Moment hierarchy for the mixed-spin (2, 1/2) Heisenberg model on a modulated honeycomb lattice, J = (0.6, 1, 0.2)

Spins 2 (A sites) and 1/2 (B sites) sit on an infinite honeycomb lattice with a periodic pattern of couplings. Its 2D cell has four sites (A1, A2, B1, B2), and B1(1,0) is B1 shifted by (1,0) cells. Each cell's six bonds form three symmetry classes:
class 1, J₁ = 0.6: A1–A2 (making dimers)
class 2, J₂ = 1: A1–B1, A1–B1(1,0), A2–B2, A2–B2(1,0) (making chains)
class 3, J₃ = 0.2: B1–B2(0,−1) (making dimers)
H = Σ J Sᵢ·Sⱼ counts each bond once, with ħ = 1. Bound the ground-state energy per site, e.

Bounds and proved ranges are rounded outwards (lower ends down, upper ends up). Gaps and percentages come from the printed numbers.

Let c₁, c₂, c₃ be the means of ⟨S·S⟩ over each class. Then e = 0.15 c₁ + c₂ + 0.05 c₃. Squares give a first bound. Their four-spin terms cancel by S×S = iS, and an unbonded pair is given its extreme S·S.
Let S be A1's spin, and L₁ the spin of A2 and L₂ the sum over B1, B1(1,0). For U = −3.8 S − 2L₁ − 1.7 L₂ + iS×(L₁ + 0.8 L₂) and V = 7.6 + S·(L₁ + 0.8 L₂),
  0 ≤ U†·U + V² = 144.4 + 33S·L₁ + 27.8 S·L₂ + 10L₁² + 16.4 L₁·L₂ + 6.73 L₂².
On average S·L₁ = c₁, S·L₂ = 2c₂, L₁² = 6, L₁·L₂ ≤ 2 and L₂² ≤ 2, so 33c₁ + 55.6 c₂ ≥ −250.66.
Let S be B1's spin, and L₂ the sum over A1, A1(−1,0) and L₃ the spin of B2(0,−1). For U = −5.1 S − 0.5 L₂ − 0.1 L₃ + iS×(L₂ + 0.1 L₃) and V = 2.5 + S·(L₂ + 0.1 L₃),
  0 ≤ U†·U + V² = 25.7575 + 18.3 S·L₂ + 2.51 S·L₃ + L₂² + 0.25 L₂·L₃ + 0.0175 L₃².
On average S·L₂ = 2c₂, S·L₃ = c₃, L₂² ≤ 20, L₂·L₃ ≤ 2 and L₃² = 0.75, so 36.6 c₂ + 2.51 c₃ ≥ −46.270625.
Multiplying by 0.004545 and 0.02042 and adding gives e ≥ −2.0841 + R, with the remainder R = 0.00002 c₁ − 0.00008 c₂ − 0.00126 c₃ (rounded away from zero). Since c₁ ≥ −6, c₂ ≤ 1 and c₃ ≤ 1/4, R ≥ −0.00052. So e ≥ −2.0847.

Any state bounds e from above. These repeat a unit along the given cell vectors, perhaps with commuting or disjoint gates on top, so that interval arithmetic can evaluate them on the infinite lattice.
optimized unit | repeated by | e ≤
four unentangled spins | (1,0) (0,1) | −1.6125 + 10⁻⁶
four spins with 6 commuting gates exp(−iθSᶻSᶻ), one a bond, in local axes | (1,0) (0,1) | −1.8709
two 8-site clusters | (2,1) (2,−1) | −1.8800
one 8-site cluster joined by two 2-site gates | (2,0) (0,1) | −1.9369

The matrix ⟨P†Q⟩ over any list of operators is positive semidefinite in every state. A ground state averaged over symmetries keeps its energy, so entries can be equated under translations and 4 point operations, and many vanish or coincide by spin symmetries and time reversal. Optimizing over the remaining entries, or moments, is a semidefinite program, whose dual certificate is verified in interval arithmetic. Lists are centred on A1 and B1, with 1 included, and reach is the sum of an operator's sites' distances from the centre, in bonds. For example, with A1, A2, B1 as sites 0 to 2, the matrix's real part, summed over components, includes
P \ Q | S₀ | S₁ | S₂ | iS₀×S₁ | iS₀×S₂
S₀ | 6 | c₁ | c₂ | −c₁ | −c₂
S₁ | c₁ | 6 | ⟨S₁·S₂⟩ | c₁ | 0
S₂ | c₂ | ⟨S₁·S₂⟩ | 3/4 | 0 | c₂
iS₀×S₁ | −c₁ | c₁ | 0 | 36 − c₁ − ⟨(S₀·S₁)²⟩ | 6⟨S₁·S₂⟩ − Re⟨(S₀·S₁)(S₀·S₂)⟩
iS₀×S₂ | −c₂ | 0 | c₂ | 6⟨S₁·S₂⟩ − Re⟨(S₀·S₁)(S₀·S₂)⟩ | 3 − (1/2)c₂

rung | operators added (how many at each centre) | moments | e ≥ | relative gap to −1.9369 | uncertified c₁, c₂, c₃ | seconds
1 | Sᵢ to reach 1 (4+4) | 7 | −3.0589 | 58% | −6.00, −2.12, −0.75 | <0.1
2 | Sᵢ to reach 5 (46+46) | 113 | −3.0589 | 58% | −6.00, −2.12, −0.75 | <0.1
3 | Sᵢ·Sⱼ on bonds to reach 7 (36+36) | 229 | −2.2757 | 17% | −6.00, −1.36, −0.40 | 0.1
4 | Sᵢ×Sⱼ on bonds to reach 7 (36+36) | 455 | −1.9954 | 3.0% | −5.21, −1.21, −0.11 | 0.3
5 | rank-2 SᵢSⱼ on bonds to reach 7 (36+36) | 455 | −1.9954 | 3.0% | −5.21, −1.21, −0.11 | 0.3
6 | products of spins two steps apart to reach 2 (27+27) | 894 | −1.9853 | 2.5% | −5.22, −1.20, −0.11 | 0.9
7 | three-spin products to reach 3 (36+36) | 1348 | −1.9787 | 2.2% | −5.19, −1.19, −0.12 | 2
8 | Sᵢ to reach 8 (109+109); Sᵢ·Sⱼ on bonds to reach 11 (81+81); Sᵢ×Sⱼ on bonds to reach 13 (111+111); rank-2 SᵢSⱼ on bonds to reach 11 (81+81); products of spins two steps apart to reach 4 (81+81); three-spin products to reach 5 (48+48) | 4471 | −1.9735 | 1.9% | −5.17, −1.19, −0.12 | 40
Rank 2 is the symmetric traceless part of the tensor product, and pairs two steps apart get all three products. Three-spin products live on connected triples, as Sᵢ(Sⱼ·Sₖ) and Sᵢ·(Sⱼ×Sₖ). The levels of a two-arm star require 2c₂ ≥ −2.5, but rungs 1, 2 and 3 have −4.24, −4.24 and −2.72. Rung 4 has −2.42.

Starting from rung 7's −1.9787, each group of operators is either dropped or extended by one shell, and the extensions' gains were used to choose rung 8:
operators | e ≥ if dropped | next reach (how many) | moments | e ≥ if extended
Sᵢ | −1.9934 | 6 (64+64) | 1584 | −1.9778
Sᵢ·Sⱼ on bonds | −1.9797 | 9 (57+57) | 1486 | −1.9787
Sᵢ×Sⱼ on bonds | −1.9926 | 9 (57+57) | 1622 | −1.9773
rank-2 SᵢSⱼ on bonds | −1.9787 | 9 (57+57) | 1760 | −1.9787
products of spins two steps apart | −1.9834 | 4 (81+81) | 1905 | −1.9771
three-spin products | −1.9853 | 5 (48+48) | 1647 | −1.9782
Dropping Sᵢ costs most, 0.0147 or 35% of that rung's gap. Of the extensions that were run, that of products of spins two steps apart gains most, 0.0016 or 3.8% of that rung's gap. Adding Sᵢ·Sⱼ on bonds gained 0.7832 at first, but only 0.001 of that is lost by dropping them now.

Rung 8 raises the −2.0847 worked out above to −1.9735, with a separate certificate that isn't printed. So −1.9735 ≤ e ≤ −1.9369, which is 0.3244 to 0.3610 below the unentangled state's −1.6125. Quantum Monte Carlo on 960 sites at temperature 1/20 gives an uncertified −1.9549 ± 0.0003, 51% of the way from the lower bound to the upper. Minimizing and maximizing a mean under rung 7 and e ≤ −1.9369 bounds it too.
symmetry-averaged mean | rung 8, uncertified | best trial state | proved range
c₁ | −5.175 | −5.039 | −5.507 to −4.641
c₂ | −1.191 | −1.173 | −1.234 to −1.102
c₃ | −0.119 | −0.154 | −0.311 to 0.211
S·S on A1–B2 (2 steps) | 0.905 | not run | 0.755 to 0.979
S·S on A1–A1(1,0) (2 steps) | 3.183 | not run | 2.052 to 3.835
S·S on A1–A2(1,0) (3 steps) | −3.260 | not run | −4.149 to −2.024
S·S on A1–A2(0,−1) (3 steps) | −1.970 | not run | not run
S·S on A1–A1(0,1) (4 steps) | 1.981 | not run | not run

At other values of J₃, rung 7 and a state with commuting gates, its repeating unit and angles chosen afresh for each row, give these bounds, beside the rung's uncertified means:
J₃ | e ≥ | e ≤ | relative gap | c₁ | c₂ | c₃ | S·S on A1–B2
−0.4 | −1.9849 | −1.8807 | 5.5% | −5.19 | −1.19 | 0.14 | 0.91
−0.2 | −1.9786 | −1.8707 | 5.8% | −5.19 | −1.19 | 0.11 | 0.91
0 | −1.9745 | −1.8608 | 6.1% | −5.20 | −1.19 | 0.00 | 0.91
0.4 | −1.9856 | −1.8817 | 5.5% | −5.19 | −1.19 | −0.15 | 0.91
0.6 | −1.9938 | −1.8929 | 5.3% | −5.18 | −1.19 | −0.18 | 0.91
1 | −2.0134 | −1.9172 | 5.0% | −5.18 | −1.18 | −0.21 | 0.91